How much charge puts OH⁸⁺'s 3dδ level at −3.125?

An electron in ℝ³ has H = −½Δ − λ(8/r_A + 1/r_B) in atomic units, with A and B fixed 0.8 apart. 3dδ is the lowest level with axial angular momentum 2. We enclose the coupling λ at which its energy is −3.125.

Bounds are rounded outwards (lower ones down, upper ones up), and the denominator ⟨P·WP⟩ is rounded down. Gaps come from the printed bounds.

Put ξ = (r_A+r_B)/0.8, η = (r_B−r_A)/0.8 and ψ = (x+iy)²e^(−ξ)P(ξ,η), with AB along z. Times 2r_Ar_B, the equation becomes LP = λWP, with W = 7.2ξ + 5.6η ≥ 1.6 and
LP = −(ξ²−1)(P_ξξ − 2P_ξ) − 6ξ(P_ξ − P) − (1−η²)(P_ηη − P) + 6ηP_η.
L is symmetric for the weight [(ξ²−1)(1−η²)]²e^(−2ξ), under which ξ and η are independent, with ⟨ξ⟩ = 77/26, ⟨ξ²⟩ = 257/26, ⟨η²⟩ = 1/7, ⟨η⁴⟩ = 1/21, ⟨η⁶⟩ = 5/231, ⟨η⁸⟩ = 5/429 and ⟨η¹⁰⟩ = 1/143.

λ is the lowest eigenvalue of this problem, and Temple's bound needs a floor ρ under the second. The values of 1/λ are the eigenvalues of the attraction relative to −½Δ + 3.125. For one charge Z they are (2/5)Z times 1/3 (once), 1/4, 1/5, …, from hydrogen's levels at m = 2. By Weyl's inequality, the sum's second is at most A's second plus B's first. So 1/λ₂ ≤ (16/5)(1/4) + (2/5)(1/3), and ρ = 15/14 will do. Adding the two top ones already gives λ ≥ 5/6.

L acts as
L(1) = 1 + 6ξ − η²,
L(η) = 7η + 6ξη − η³,
L(η²) = −2 + 15η² + 6ξη² − η⁴,
L(η³) = −6η + 25η³ + 6ξη³ − η⁵,
so P = 9 + 7η + 3η² + η³ has LP = 3 + 54ξ + 43η + 42ξη + 36η² + 18ξη² + 18η³ + 6ξη³ − 3η⁴ − η⁵ and WP = 64.8ξ + 50.4η + 50.4ξη + 39.2η² + 21.6ξη² + 16.8η³ + 7.2ξη³ + 5.6η⁴.
Then ⟨P·LP⟩/⟨P·WP⟩ ≈ 1850.123/2182.265, the mean, is between 0.84779 and 0.8478, so λ ≤ 0.8478. The residual f = LP − 0.85WP is
3 − 1.08ξ + 0.16η − 0.84ξη + 2.68η² − 0.36ξη² + 3.72η³ − 0.12ξη³ − 7.76η⁴ − η⁵.
Averaged over η, f² is about 9.497 − 7.106ξ + 1.394ξ², and its exact coefficients give ⟨f²⟩ ≤ 2.24. The variance is at most ⟨f²/W⟩/⟨P·WP⟩, and W ≥ 1.6 puts that under 2.24/(1.6×2182.265) ≤ 0.000642. Temple's bound, mean − variance/(ρ − mean), is λ ≥ 0.84779 − 0.000642/(15/14 − 0.8478) ≥ 0.8449.

Goerisch's device recovers what W ≥ 1.6 wastes: for any polynomial w, ⟨f²/W⟩ ≤ 2⟨fw⟩ − ⟨Ww²⟩ + ⟨(f−Ww)²⟩/1.6. From 1.40 at w = 0, the best w of degrees (0,1) in ξ and η gives 0.855 (λ ≥ 0.84603), (1,2) gives 0.277 (λ ≥ 0.84722), (1,4) gives 0.204 (λ ≥ 0.84737), (2,6) gives 0.117 (λ ≥ 0.84755) and (4,8) gives 0.0910 (λ ≥ 0.84760).

At w = 0, dropping any term but the 9 from 9 + 7η + 3η² + η³ leaves [0.306, 0.873] without 7η, [0.765, 0.850] without 3η² and [0.8403, 0.8480] without η³.

Lehmann's method maximizes Temple's bound over all P of given degrees in ξ and η, still with ρ = 15/14. The small w has the same degrees as P, and the large w, which the gap refers to, one more in ξ and two more in η. Each row raises whichever degree turns out to help more.
degrees | λ ≥ (small w) | λ ≥ (large w) | λ ≤ | gap/λ | time
(0,0) | 0.361 | 0.812 | 0.874 | 7.3% | 1 ms
(0,1) | 0.8114 | 0.8435 | 0.8496 | 0.72% | 2 ms
(0,2) | 0.84399 | 0.84716 | 0.84784 | 0.080% | 3 ms
(0,3) | 0.84638 | 0.84746 | 0.84779 | 0.039% | 4 ms
(1,3) | 0.847490 | 0.847654 | 0.847716 | 0.0073% | 10 ms
(2,3) | 0.847627 | 0.847691 | 0.847711 | 0.0024% | 20 ms
(3,3) | 0.847654 | 0.847699 | 0.847711 | 0.0014% | 40 ms
(3,4) | 0.8476999 | 0.8477061 | 0.8477092 | 0.00037% | 70 ms
(4,4) | 0.84770601 | 0.84770815 | 0.84770912 | 0.00011% | 0.1 s

By scaling, charges 8 and 1 at the distance 0.8λ have the energy (−3.125)/λ². By the virial theorem, distance times energy falls as they part, so OH⁸⁺ at 0.8 has 3dδ below (−3.125)/0.84771 ≤ −3.686.